Tsirelson's bound for a Bell operator with 5 + 5 observables

Hermitian operators Aᵢ on one system and Bⱼ on another all square to 1. Let E₀ be the least mean of H over all such operators and all states. Does the bound for numbers ±1 still hold?
  (a) H = A₁(2B₁ + B₂ + 2B₃ + B₅) + A₂(2B₁ − 2B₂ − B₄ − B₅) + A₃(B₁ − B₃ + 2B₄) + A₄(2B₁ − 2B₄ − B₅) + A₅(2B₂ − B₅)
  (b) H = A₁(B₁ + B₂ + B₃ + B₅) + A₂(B₁ − B₂ + B₄ − B₅) + A₃(B₁ + B₃ − B₄) + A₄(B₁ + B₄ + B₅) + A₅(B₂ + B₅)
  (c) H = A₁(2B₁ + B₂ + 2B₃ + 2B₅) + A₂(B₁ − B₂ − B₄ + B₅) + A₃(B₁ − 2B₃ + B₄) + A₄(B₁ − 2B₄ − 2B₅) + A₅(2B₂ − B₅)

Bounds are rounded outwards (lower ones down, upper ones up). Percentages come from the rounded numbers as printed.

(a) Write H = Σ AᵢCᵢ. With numbers ±1, the best A's give −Σ|Cᵢ|, and B₁ = 1 loses nothing. The signs of the B's give Σ|Cᵢ| = 12 for +++++, 10 for ++++−, 12 for +++−+, 16 for +++−−, 10 for ++−++, 8 for ++−+−, 6 for ++−−+, 10 for ++−−−, 12 for +−+++, 10 for +−++−, 16 for +−+−+, 16 for +−+−−, 10 for +−−++, 12 for +−−+−, 10 for +−−−+, 14 for +−−−−. So classically H ≥ −16.

For operators, with braces for anticommutators,
  C₁² = 10 + 2{B₁, B₂} + 4{B₁, B₃} + 2{B₁, B₅} + 2{B₂, B₃} + {B₂, B₅} + 2{B₃, B₅}
  C₂² = 10 − 4{B₁, B₂} − 2{B₁, B₄} − 2{B₁, B₅} + 2{B₂, B₄} + 2{B₂, B₅} + {B₄, B₅}
  C₃² = 6 − {B₁, B₃} + 2{B₁, B₄} − 2{B₃, B₄}
  C₄² = 9 − 4{B₁, B₄} − 2{B₁, B₅} + 2{B₄, B₅}
  C₅² = 5 − 2{B₂, B₅}
Weights are chosen roughly in proportion to 1/√⟨Cᵢ²⟩ at a numerical minimum of ⟨H⟩. The anticommutators cancel or fit into squares: W = 3C₁² + 2C₂² + 5C₃² + 2C₄² + 5C₅² = 123 − 2{B₁, B₂} + 7{B₁, B₃} − 2{B₁, B₄} − 2{B₁, B₅} + 6{B₂, B₃} + 4{B₂, B₄} − 3{B₂, B₅} − 10{B₃, B₄} + 6{B₃, B₅} + 6{B₄, B₅} = 171 − [(1/3)(2B₁ + 3B₂ − 6B₃ − 4B₄ + 3B₅)² + 2(−B₄ + B₅)² + (1/5)(−3B₁ + 5B₃ + 2B₄)² + (88/15)(B₁ + B₄)²] ≤ 171. As ⟨AᵢCᵢ⟩² ≤ ⟨Cᵢ²⟩, Cauchy–Schwarz gives ⟨H⟩² ≤ (1/3 + 1/2 + 1/5 + 1/2 + 1/5)·171 = 1482/5, and E₀ ≥ −17.2163.

In a singlet, spin components along unit vectors a and b have the mean product −a·b, so an Aᵢ along Cᵢ gives minus its length. With Pauli matrices Z and X, take B₁ = Z, B₂ = X, B₃ = (4/5)Z + (3/5)X, B₄ = −Z, B₅ = −Z. Then
  C₁ = (13/5)Z + (11/5)X, of length √290/5
  C₂ = 4Z − 2X, of length 2√5
  C₃ = −(9/5)Z − (3/5)X, of length 3√10/5
  C₄ = 5Z, of length 5
  C₅ = Z + 2X, of length √5
and ⟨H⟩ ≤ −17.0114, which breaks the classical bound.

Hence −17.2163 ≤ E₀ ≤ −17.0114, a gap of 20% of the trial state's violation of the classical bound (17.0114 − 16 = 1.0114).

(b) The signs of the B's give Σ|Cᵢ| = 10 for +++++, 6 for ++++−, 12 for +++−+, 6 for +++−−, 8 for ++−++, 4 for ++−+−, 8 for ++−−+, 2 for ++−−−, 8 for +−+++, 8 for +−++−, 6 for +−+−+, 8 for +−+−−, 6 for +−−++, 10 for +−−+−, 2 for +−−−+, 8 for +−−−−. So classically H ≥ −12.

For operators,
  C₁² = 4 + {B₁, B₂} + {B₁, B₃} + {B₁, B₅} + {B₂, B₃} + {B₂, B₅} + {B₃, B₅}
  C₂² = 4 − {B₁, B₂} + {B₁, B₄} − {B₁, B₅} − {B₂, B₄} + {B₂, B₅} − {B₄, B₅}
  C₃² = 3 + {B₁, B₃} − {B₁, B₄} − {B₃, B₄}
  C₄² = 3 + {B₁, B₄} + {B₁, B₅} + {B₄, B₅}
  C₅² = 2 + {B₂, B₅}
Then W = 3C₁² + 5C₂² + 5C₃² + 6C₄² + 6C₅² = 77 − 2{B₁, B₂} + 8{B₁, B₃} + 6{B₁, B₄} + 4{B₁, B₅} + 3{B₂, B₃} − 5{B₂, B₄} + 14{B₂, B₅} − 5{B₃, B₄} + 3{B₃, B₅} + {B₄, B₅} = 146 − [(1/2)(4B₁ + B₂ − 4B₃ − 3B₄ − 2B₅)² + (1/10)(13B₂ − 2B₃ + 5B₄ − 8B₅)² + (1/40)(8B₂ + 8B₃ − 13B₅)² + 6(B₃ − B₅)² + (3/8)B₅²] ≤ 146. So ⟨H⟩² ≤ (1/3 + 1/5 + 1/5 + 1/6 + 1/6)·146 = 2336/15, and E₀ ≥ −12.4794.

Take B₁ = Z, B₂ = (3/5)Z + (4/5)X, B₃ = (4/5)Z + (3/5)X, B₄ = −X, B₅ = (4/5)Z + (3/5)X. Then
  C₁ = (16/5)Z + 2X, of length 2√89/5
  C₂ = −(2/5)Z − (12/5)X, of length 2√37/5
  C₃ = (9/5)Z + (8/5)X, of length √145/5
  C₄ = (9/5)Z − (2/5)X, of length √85/5
  C₅ = (7/5)Z + (7/5)X, of length 7√2/5
and ⟨H⟩ ≤ −12.4388, which breaks the classical bound.

Hence −12.4794 ≤ E₀ ≤ −12.4388, a gap of 9.3% of the trial state's violation of the classical bound (12.4388 − 12 = 0.4388).

(c) The signs of the B's give Σ|Cᵢ| = 11 for +++++, 9 for ++++−, 13 for +++−+, 13 for +++−−, 11 for ++−++, 11 for ++−+−, 9 for ++−−+, 11 for ++−−−, 13 for +−+++, 3 for +−++−, 15 for +−+−+, 11 for +−+−−, 13 for +−−++, 9 for +−−+−, 11 for +−−−+, 13 for +−−−−. So classically H ≥ −15.

For operators,
  C₁² = 13 + 2{B₁, B₂} + 4{B₁, B₃} + 4{B₁, B₅} + 2{B₂, B₃} + 2{B₂, B₅} + 4{B₃, B₅}
  C₂² = 4 − {B₁, B₂} − {B₁, B₄} + {B₁, B₅} + {B₂, B₄} − {B₂, B₅} − {B₄, B₅}
  C₃² = 6 − 2{B₁, B₃} + {B₁, B₄} − 2{B₃, B₄}
  C₄² = 9 − 2{B₁, B₄} − 2{B₁, B₅} + 4{B₄, B₅}
  C₅² = 5 − 2{B₂, B₅}
Then W = 2C₁² + 3C₂² + 4C₃² + 3C₄² + 3C₅² = 104 + {B₁, B₂} − 5{B₁, B₄} + 5{B₁, B₅} + 4{B₂, B₃} + 3{B₂, B₄} − 5{B₂, B₅} − 8{B₃, B₄} + 8{B₃, B₅} + 9{B₄, B₅} = 146 − [(1/7)(7B₁ − B₂ + 5B₄ − 5B₅)² + (1/35)(10B₂ − 14B₃ − 8B₄ + 15B₅)² + (−2B₃ − 2B₄ + B₅)² + (1/15)(4B₃ + 3B₄)² + (1/3)B₃²] ≤ 146. So ⟨H⟩² ≤ (1/2 + 1/3 + 1/4 + 1/3 + 1/3)·146 = 511/2, and E₀ ≥ −√1022/2 ≥ −15.9844.

Take B₁ = Z, B₂ = −(3/5)Z − (4/5)X, B₃ = (4/5)Z − (3/5)X, B₄ = −(3/5)Z + (4/5)X, B₅ = (4/5)Z + (3/5)X. Then
  C₁ = (23/5)Z − (4/5)X, of length √545/5
  C₂ = 3Z + (3/5)X, of length 3√26/5
  C₃ = −(6/5)Z + 2X, of length 2√34/5
  C₄ = (3/5)Z − (14/5)X, of length √205/5
  C₅ = −2Z − (11/5)X, of length √221/5
and ⟨H⟩ ≤ −15.8976, which breaks the classical bound.

Hence −15.9844 ≤ E₀ ≤ −15.8976, a gap of 9.7% of the trial state's violation of the classical bound (15.8976 − 15 = 0.8976).